Barta's bound for the XY model on an 11-site fragment of the kagome lattice

For 11 spins 1/2, H = Σ (−SᵢˣSⱼˣ − SᵢʸSⱼʸ) over 14 bonds: 1–2, 1–7, 2–3, 2–7, 3–4, 3–8, 4–5, 4–8, 5–6, 5–9, 6–9, 8–10, 8–11, 10–11. Bound the lowest energy E with total Sᶻ = 1/2, and the step from E to the lowest energy with Sᶻ = 3/2.

Bounds are rounded outwards (lower ones down, upper ones up) unless marked “about”, and the stars' minima are rounded down. Errors and the step's range come from the printed bounds.

Every exchange element is −1/2, though the graph has odd loops, so E ≥ min Hψ/ψ for any ψ > 0 on the 462 configurations with 5 spins down. If a counts antiparallel bonds, ψ = 1 has Hψ/ψ = −0.5a. As a is at most 10 and averages 14×2×5×6/(11×10) = 84/11, −5 ≤ E ≤ −3.818.

Take ψ = tᵃ with t = 1.14. Exchanging an antiparallel bond's spins adds −½t^(the change in a) to the diagonal energy. The worst configuration at each a:
a | configurations | down spins of the worst | Hψ/ψ
10 | 62 | {1,3,4,6,10} | −½(5 + 4t⁻¹ + t⁻²) ≥ −4.640
9 | 110 | {1,2,4,5,10} | −½(3t + 5 + t⁻¹) ≥ −4.649
8 | 100 | {1,4,5,7,10} | −½(t² + 5t + 2) ≥ −4.500
7 | 72 | {1,3,4,5,8} | −½(3t² + 2t + 1 + t⁻¹) ≥ −4.028
6 | 57 | {1…5} | −½(2t³ + 3t + 1) ≥ −3.692
5 | 36 | {1,2,3,4,8} | −½(t⁴ + 2t² + t + 1) ≥ −3.215
4 | 18 | {1,7,8,10,11} | −½(2t³ + 2t) ≥ −2.622
3 | 6 | {1,2,7,10,11} | −½(t⁴ + 2t²) ≥ −2.145
2 | 1 | {3,4,8,10,11} | −½(2t⁴) ≥ −1.689
So E ≥ −4.649. Raising t worsens the row a = 9, and lowering it a = 10. Numerically, those values of a hold 41% and 33% of the true state's weight.

For comparison, a star of d bonds with Sᶻ = m has its lowest level at −Δ/4 − ½√((d+1)²/4 + (Δ² − 1)m²) if |m| ≤ (d − 1)/2, where Δ = 0 is the zz coupling. Its polarized states, at Δd/4, lie higher. H is half the sum of the stars of 2, 3 and 4 bonds around every site, with the minima −½√(1.5² − 1×0.5²), −4/4 and −½√(2.5² − 1×0.5²), so E ≥ ½(−6×0.708 − 4×1 − 1.225) = −4.7365.

The eigenvector certifies −4.31304 ≤ E ≤ −4.31303. Barta's and Rayleigh's bounds, each optimized, with parameters counted after symmetry and errors relative to that upper end:
  tᵃ (1 parameter): −4.646 (7.7%) and −4.193 (2.8%)
  a factor per bond and site (11 parameters): −4.499 (4.3%) and −4.297 (0.37%)
  + pairs at distance 2 (15 parameters): −4.342 (0.67%) and −4.3119 (0.026%)
  + all pairs (17 parameters): −4.339 (0.60%) and −4.31209 (0.022%)
Rayleigh's best t is about 1.319, and at its unrounded value Barta's bound is about −5.2.

With 4 spins down, such functions give [−4.148, −4.09434]. So by them alone the step lies between −4.148 + 4.31209 = 0.16409 and −4.09434 + 4.339 = 0.24466. That sector's eigenvector certifies [−4.09514, −4.09513], and the two eigenvectors narrow the difference to [0.21789, 0.21791].